A donor in a prolate valley and a parabolic well

The masses along x, y and z are 1, 1 and 20. In effective atomic units H = ½p_x² + ½p_y² + 0.025p_z² + 0.00625z² − 1/r. Enclose E, the lowest level with L_z = m = 1 and even parity under z → −z, in the 3D continuum.

Bounds are rounded outwards (lower ones down, upper ones up). Gaps and percentages come from the printed numbers.

Without the attraction the spectrum starts at E₀ = 0.0125, the zero-point energy of the well.

Lowering every inverse mass to 0.05 and dropping the harmonic term leaves a Coulomb level with n = 2, so E ≥ −1/(2·0.05·2²) ≥ −2.5000. The kinetic energy contains 0.025(p_x² + p_y² + p_z²) and 0.475(p_x² + p_y²). Each can take part of the charge, as a Coulomb problem in 3 and 2 dimensions with n ≥ 2 and 3/2. Shares in the ratio 0.2 : 2.1375 give E ≥ −1/4.675 ≥ −0.2140. From above, the trial function r e^(−λr) with nℓ = 2p has ⟨H⟩ = 0.405λ² − 0.5λ + 0.009375/λ², and λ = 0.69 gives E ≤ −0.1324.

To prove E ≥ ε, show that H − ε has no negative eigenvalue. For a share t of the kinetic energy, write H − ε = [t(p² + λ²)/2 − 1/r] + W. The bracket is diagonal in the Sturmians, which are Coulomb functions with the common exponent λ and ⟨1/r⟩ = 1. Its entries are tλn − 1, with n = radial nodes + ℓ + 1, so only the first few are negative. W is a sum of squares ‖Xψ‖². Projecting each Xψ on a few Sturmians can only lower it, and leaves a finite matrix (Bazley–Fox).

Take t = 0.05, λ = 3.5 and ε = −0.3063, so that W = 0.475(p_x² + p_y²) + 0.00625z² + 0.00005. Drop the last term, which is positive. Let c₁ to c₈ be ψ's coefficients on (nℓ) = 2p, 3p, 4p, 4f, 5p, 5f, 6p, 6f. The bracket is nonnegative on all others, and on these it gives
  −0.65c₁² − 0.475c₂² − 0.3c₃² − 0.3c₄² − 0.125c₅² − 0.125c₆² + 0.05c₇² + 0.05c₈².
Projected on n ≤ 4, the term in p_x² + p_y² adds
  2.586(c₁ + (3/7)c₂ − (2√10/35)c₃ + 0.3794c₄ − (3√5/70)c₅ + (6√30/245)c₆)²
  + 2.850(c₂ + (√10/10)c₃ − (√15/210)c₄ − (√5/10)c₅ + (2√30/35)c₆)²
  + 1.995(c₃ − (√6/42)c₄ + (√2/2)c₅ − (2√3/21)c₆)²
  + 0.9500(c₄ + (√2/4)c₆)²
  + 0.8313(c₅)²
  + 0.8313(c₆)².
The term in z² adds
  4.373e-4(c₁ − (3/2)c₂ + (3√10/10)c₃ + (8√15/15)c₄ − (√5/10)c₅ − (2√30/15)c₆)²
  + 7.653e-4(c₂ − (3√10/5)c₃ − 1.180c₄ + 1.342c₅ + 2.295c₆ − 0.3381c₇ − 0.8853c₈)².
The sum has the diagonal 1.94, 2.85, 2.07, 1.03, 1.87, 1.21, 0.0501, 0.0506. Eliminating c₈ down to c₁ gives the pivots 0.051, 0.050, 1.21, 1.69, 0.852, 1.11, 0.923, 0.111. With no negative pivots, E ≥ −0.3063.

Now every square is projected on n ≤ N + 1 and ℓ ≤ max ℓ + 1. The upper bound is Rayleigh–Ritz's on n ≤ N, with its own λ, and both are checked in interval arithmetic.
N | max ℓ | functions | λ | t | lower | upper | gap/binding | seconds, given λ
2 | 1 | 1 | 4.5 | 0.045 | −0.46 | −0.132 | 1.7 | 0.1
3 | 2 | 2 | 3.5 | 0.048 | −0.30 | −0.133 | 0.86 | 0.09
4 | 3 | 4 | 2.9 | 0.05 | −0.265 | −0.164 | 0.52 | 0.09
6 | 5 | 9 | 2.5 | 0.049 | −0.215 | −0.1748 | 0.21 | 0.09
8 | 7 | 16 | 2 | 0.049 | −0.1901 | −0.1788 | 0.058 | 0.1
11 | 10 | 30 | 2 | 0.049 | −0.1826 | −0.18046 | 0.011 | 0.1
15 | 14 | 56 | 2 | 0.049 | −0.18158 | −0.18130 | 0.0014 | 0.1
21 | 18 | 108 | 2.5 | 0.049 | −0.181460 | −0.181430 | 1.5e-4 | 0.1
29 | 22 | 198 | 3 | 0.04 | −0.1814486 | −0.1814452 | 1.8e-5 | 0.2
41 | 28 | 378 | 3 | 0.04 | −0.18144727 | −0.18144711 | 8.2e-7 | 0.5
The binding energy obeys 0.19394711 ≤ E₀ − E ≤ 0.19394727, and relative gaps use its lower end. The earlier lower bounds fall short of the best upper one by 1200% (heaviest mass), 17% (split charge) and 64% (the worked projection).

At N = 29 and ε = −0.1814486, W = 0.48(p_x² + p_y²) + 0.005|p_z − ½iz|² + 0.005z² + 0.0039486. Without the term in p_x² + p_y², the bound is −3.0; without |p_z − ½iz|², the bound is −0.1828; without z², the bound is −0.1837.

Keeping only the lowest angular momenta, at N = 29 and the same λ, with t searched afresh:
max ℓ | its weight in ψ at N = 41 (uncertified) | lower | upper
1 | 0.7079 | none found | −0.133
3 | 0.2041 | −0.209 | −0.164
5 | 0.0614 | −0.1905 | −0.1752
7 | 0.0185 | −0.1842 | −0.1790
9 | 0.0056 | −0.18229 | −0.18055

The best Ritz function's moments (uncertified), with the first trial's in brackets, are ⟨1/r⟩ ≈ 0.373 (0.345), ⟨x² + y²⟩ ≈ 14.0 (12.6), ⟨z²⟩ ≈ 0.420 (3.15), ⟨p_x² + p_y²⟩ ≈ 0.347 (0.381) and ⟨p_z²⟩ ≈ 0.629 (0.0952).

Other levels, bounded the same way:
sector | level | lower | upper | level − E ≥ | ≤
m = 0, even in z | 1 | −1.05093 | −1.05088 | −0.86949 | −0.86943
m = 2, even in z | 1 | −0.06475 | −0.06473 | 0.11669 | 0.11672

Varying the coefficient of z²:
coefficient of z² | E₀ | binding at least | at most
0.001 | 0.005 | 0.18877 | 0.18880
0.004 | 0.01 | 0.19241 | 0.19242
0.00625 | 0.0125 | 0.19394 | 0.19395
0.016 | 0.02 | 0.19768 | 0.19769